Effective mass along ∇x from the ground state's density, in a body-centred cubic lattice with space group I4̄3d

In the infinite continuum, H = −∇² + (∇²√ρ)/√ρ has ground state √ρ, where

ρ = 1 − 0.4 C₁
C₁ = cos 2x sin y cos z + cyclic

For small k along ∇x the lowest band is φ|k|². Bound φ = m/m*, which is also a mean-field condensate's superfluid fraction at this density. “+ cyclic” adds the two images, under x → y → z → x, of all the terms before it in its sum.

Bounds are rounded outwards (lower ones down, upper ones up). Percentages come from the printed numbers.

For periodic u, the state √ρ exp(iκ(x + u)) has energy κ²J, where J = ⟨ρ|∇(x + u)|²⟩ is a mean over the cell. The best u is exact to order κ², so φ = min J. Subdividing the cell proves 0.43 ≤ ρ ≤ 1.57, so φ ≥ 0.43. By Cauchy–Schwarz, any conserved current also gives a lower bound. A uniform one gives φ ≥ 1/⟨1/ρ⟩ ≥ 0.93, and straight streamlines (Leggett) the mean of each line's harmonic mean, φ ≥ 0.93. At fixed x, ρ averages to 1, so no u(x) improves on φ ≤ 1.

Any u has a residual r = ∇·ρ∇(x + u), and correcting it would lower J by exactly ⟨r (−∇·ρ∇)⁻¹ r⟩. Replacing ρ there by its extremes puts the minimum between J − R/0.43 and J − R/1.57, where R = ⟨r (−∇²)⁻¹ r⟩. These 15 waves are needed, with −∇²f = tf:

wave | t | mean square
f₁ = sin 2x sin y cos z | 6 | 1/8
f₂ = sin x cos 2y sin z − cos x cos y cos 2z | 6 | 1/4
f₃ = cos 2x cos y sin z | 6 | 1/8
f₄ = cos x sin 2y cos z − sin x sin y sin 2z | 6 | 1/4
f₅ = sin 2x cos 2y + sin 2x cos 2z | 8 | 1/2
f₆ = cos 3x sin 2y cos z + sin 3x sin y sin 2z | 14 | 1/4
f₇ = cos 2x cos 3y sin z − cos 2x cos y sin 3z | 14 | 1/4
f₈ = sin x sin 3y sin 2z + cos x sin 2y cos 3z | 14 | 1/4
f₉ = sin 4x | 16 | 1/2
f₁₀ = sin 4x cos 2y − sin 4x cos 2z | 20 | 1/2
f₁₁ = sin 2x cos 4y − sin 2x cos 4z | 20 | 1/2
f₁₂ = sin 3x sin 3y sin 2z − cos 3x sin 2y cos 3z | 22 | 1/4
f₁₃ = cos 2x cos 3y sin 3z | 22 | 1/8
f₁₄ = sin 4x cos 2y cos 2z | 24 | 1/8
f₁₅ = sin 2x cos 4y cos 2z + sin 2x cos 2y cos 4z | 24 | 1/4

∇x·∇C₁ = −2 f₁ − f₂. So u = 0 has r = 0.8 f₁ + 0.4 f₂ and R = 0.8²×(1/8)/6 + 0.4²×(1/4)/6 ≈ 0.02000, giving 0.953 ≤ φ ≤ 0.988. Next vary u in f₁ and f₂.

−∇·(C₁∇f₁) = (3/8) f₄ − (7/8) f₆ + (7/8) f₈ + f₉ − (5/4) f₁₀ + (11/8) f₁₂ − (3/2) f₁₄
−∇·(C₁∇f₂) = (3/4) f₃ − (3/8) f₄ − (1/2) f₅ − (7/8) f₆ + (7/4) f₇ − (7/8) f₈ + (5/4) f₁₁ + (11/8) f₁₂ − (11/4) f₁₃ − (3/2) f₁₅

With coefficients c₁ and c₂, J = 1 − 0.2 c₁ − 0.2 c₂ + 0.75 c₁² + 1.5 c₂². Near its minimum, u = 0.13 f₁ + 0.07 f₂ has J ≈ 0.98003 and
r = 0.02 f₁ − 0.02 f₂ + 0.021 f₃ + 0.009 f₄ − 0.014 f₅ − 0.07 f₆ + 0.049 f₇ + 0.021 f₈ + 0.052 f₉ − 0.065 f₁₀ + 0.035 f₁₁ + 0.11 f₁₂ − 0.077 f₁₃ − 0.078 f₁₄ − 0.042 f₁₅.
Then R ≈ 0.000630 (its largest parts being 22% from f₁₂, 17% from f₁₀ and 14% from f₆), so 0.9785 ≤ φ ≤ 0.9797. The best u has the symmetry of ∇x·∇ρ, and all such waves up to a cutoff give:

symmetrized waves in u | J ≤ | φ ≥ | φ ≤ | width/(1 − φ) | time
5 with t ≤ 6 | 0.9800 | 0.9786 | 0.9797 | 5.3% | 1 ms
16 with t ≤ 14 | 0.97984 | 0.97877 | 0.97955 | 3.8% | 0.9 ms
40 with t ≤ 26 | 0.979365 | 0.979312 | 0.979351 | 0.19% | 1 ms
94 with t ≤ 50 | 0.9793410 | 0.9793372 | 0.9793400 | 0.014% | 2 ms
213 with t ≤ 86 | 0.97933924 | 0.97933903 | 0.97933919 | 0.00077% | 5 ms

So 1.02109668 ≤ m*/m ≤ 1.02109686. Second order in ρ − 1 gives 1 − 0.02000, which is provably too high, by about 3.2% of 1 − φ.

Changing the modulation gives:

ρ | second order | certified φ
1 − 0.2 C₁ | 0.9950 | [0.9949, 0.9950]